A moment bootstrap for the extended Hubbard model on the sodalite net at n = 1/2

Spin-½ electrons move on an infinite three-dimensional lattice with sites A, B, C, D, E and F in each cell. Each cell's bonds, with the far end's cell offset in brackets, are A–B, A–C, B–D, C–E, D–F, E–F, A–E(1,0,0), B–F(1,0,0), C–B(0,1,0), E–D(0,1,0), D–A(0,0,1), F–C(0,0,1). Each site has four bonds.

  H = Σ_bonds [−t T_ij + V n_i n_j] + Σ_sites U d_i,

with T_ij = Σ_σ (c†_iσ c_jσ + h.c.), n_i = n_i↑ + n_i↓ and d_i = n_i↑ n_i↓. Here t = 1, V = 0.5 and U = 4. There are n = 1/2 electrons per site, or 3 per cell, and e is the ground-state energy per site. Which families of operators raise the lower bound on e most?

Bounds on e are rounded outwards (lower ones down, upper ones up), and a tiny safety margin can shift even round values. Gaps and percentages come from the rounded bounds.

For any operators O_a, the matrix ⟨O_a† O_b⟩ is positive semidefinite. The expectation values (moments) of a ground state averaged over the symmetries of H obey this. So the least energy of all symmetric moments that do, and that have the given density, is a lower bound, which a sum of squares certifies. Sites are named by position, so B100 is site B of cell (1,0,0). The equation of motion
  [c↑(A001), H] = −[c↑(D000) + c↑(B001) + c↑(C001) + c↑(E101)] + 4 n↓(A001) c↑(A001) + 0.5 [n(D000) + n(B001) + n(C001) + n(E101)] c↑(A001)
suggests which O to try.

Positive density matrices on single bonds, kept throughout, give e ≥ −2.0001. At that optimum the amplitudes g = ⟨c†_i↑ c_j↑⟩ around a site have Σg² = 4 × 0.250² ≈ 0.250, above Pauli's limit ⟨n↑⟩(1 − ⟨n↑⟩) = 0.250 × 0.750 ≈ 0.188. Operators are taken from windows: those of radius 0 to 3, counted in bonds, around the site A000 hold 1, 5, 15 and 35 sites. Taking as O every c_i and c†_i in the largest window gives −1.3767. That optimum has Σg² = 4 × 0.172² ≈ 0.118. The site is empty, spin up, spin down or doubly occupied with probabilities 0.500, 0.250, 0.250 and 0, for which Cauchy–Schwarz allows 0.250(√0.500 + √0)² ≈ 0.125. Adding b_iσ = (2n_i,−σ − 1)c_iσ gives −1.2255. With windows of radius 0, 1, 2 and 3 this bound is −2.0001, −1.4782, −1.2731 and −1.2255.

Upper bounds come from trial states. Uncorrelated sites, filled at random so as to minimize just the on-site terms, have energy 0.25. A Hartree–Fock state with no appreciable local spins and about equal densities on all sites gives e ≤ −0.8612. Separate rods holding 7/9 of the bonds, in matrix-product states of bond dimension 50, give e ≤ −0.7067. A gap is the distance from a lower bound to −0.8612, relative to the energy 0.25 + 0.8612 = 1.1112 gained over the uncorrelated sites.

Each round now tries every remaining family and keeps the best. One-site operators fill the window of radius 3, and the others that of radius 2, which has 16 bonds. Here a pair i, j is a bond; a triple i, j, k is any three connected sites; l is two bonds from i; ñ_i = n_i − 1; S is the spin. Adjoints and all spin components are included. The 4-site ρ is the density matrix of the sites A000 B000 E100 F100. A ground state also has ⟨[H, O]⟩ = 0, which is tried for number-conserving O of low degree whose equation needs no new moments. Trials above a size limit were skipped. Each entry is the rise of the rounded lower bound, in percent of the distance 0.3643 from −1.2255 to the upper bound, and 0 stands for anything under 0.05.
family | new moments at first | round 1 | round 2 | round 3 | round 4
{n_i, n_i², S_i, c†_i c_j} | 238 | 19.7 | 3.7 | 0.5 | 0.1
{c_i c_i, c_i c_j} | 79 | 3.4 | 0.1 | 0 | 0
ñ_i c_j | 150 | 41.8 | kept | kept | kept
S_i c_j | 187 | 17.7 | 6.3 | 3.3 | kept
c†_i c_j c_j | 150 | 0.2 | 1.1 | 0.8 | 0.3
S_i S_j | 39 | 0 | 0 | 0 | 0
S_i b_j | 187 | 10.6 | 1.4 | 0.6 | not tried
ñ_i ñ_j c_k | 909 | 0 | 3.2 | not tried | not tried
c_i c_l | 104 | 0 | 0 | 0 | 0
ñ_i c_l | 382 | 0.2 | 6.5 | kept | kept
S_i c_l | 515 | 1.3 | 0.6 | not tried | not tried
S_i S_l | 135 | 0 | 0 | 0 | 0
4-site ρ | 162 | 10.7 | 1.9 | 0.1 | 0.1
⟨[H, O]⟩ = 0 | 0 | no equations | 0 | 0 | 0
Once ñ_i c_j is in, the gain from ñ_i c_l grows from 0.2% to 6.5%. Once ñ_i c_j is in, the gain from ñ_i ñ_j c_k grows from 0% to 3.2%. Most of what {n_i, n_i², S_i, c†_i c_j} offered in round 1 is also supplied by ñ_i c_j.

In the ladder each row adds to those above it. The last columns are some uncertified means at one optimum. Sums and limits use their unrounded values.
added | moments | largest matrix | seconds for this solve alone | lower bound | gap | d_i | T_ij | n_i n_j | S_i·S_j | Σg² | its Cauchy–Schwarz limit
bonds only | 10 | 4 | <0.1 | −2.0001 | 102% | 0.000 | 1.000 | 0.000 | 0.000 | 0.250 | 0.125
c_i | 35 | 35 | <0.1 | −1.3767 | 46% | 0.000 | 0.688 | 0.000 | 0.000 | 0.118 | 0.125
b_i | 92 | 70 | 0.2 | −1.2255 | 33% | 0.006 | 0.632 | 0.013 | −0.010 | 0.100 | 0.152
ñ_i c_j | 242 | 102 | 0.6 | −1.0731 | 19% | 0.022 | 0.644 | 0.126 | −0.066 | 0.104 | 0.173
ñ_i c_l | 745 | 166 | 4 | −1.0496 | 17% | 0.019 | 0.647 | 0.167 | −0.078 | 0.105 | 0.171
S_i c_j | 1119 | 198 | 8 | −1.0374 | 16% | 0.024 | 0.653 | 0.173 | −0.048 | 0.107 | 0.175
c†_i c_j c_j | 1515 | 230 | 16 | −1.0362 | 16% | 0.024 | 0.654 | 0.174 | −0.048 | 0.107 | 0.175

From the bound −1.0362 after round 4, leaving out c_i costs 0.1503; ñ_i c_j costs 0.1059; b_i costs 0.0436; ñ_i c_l costs 0.0109; S_i c_j costs 0.0104; c†_i c_j c_j costs 0.0012.

The gap 0.1750 of the best bound splits among the terms of H by the difference of their uncertified means:
term | coefficient per site | mean in the bound | in the best trial state | part of the gap
d_i | 4 | 0.0242 | 0.0625 | 0.153
T_ij | −2 | 0.6535 | 0.6539 | −0.001
n_i n_j | 1 | 0.1741 | 0.1966 | 0.023

Result: −1.0362 ≤ e ≤ −0.8612, a gap of 16%.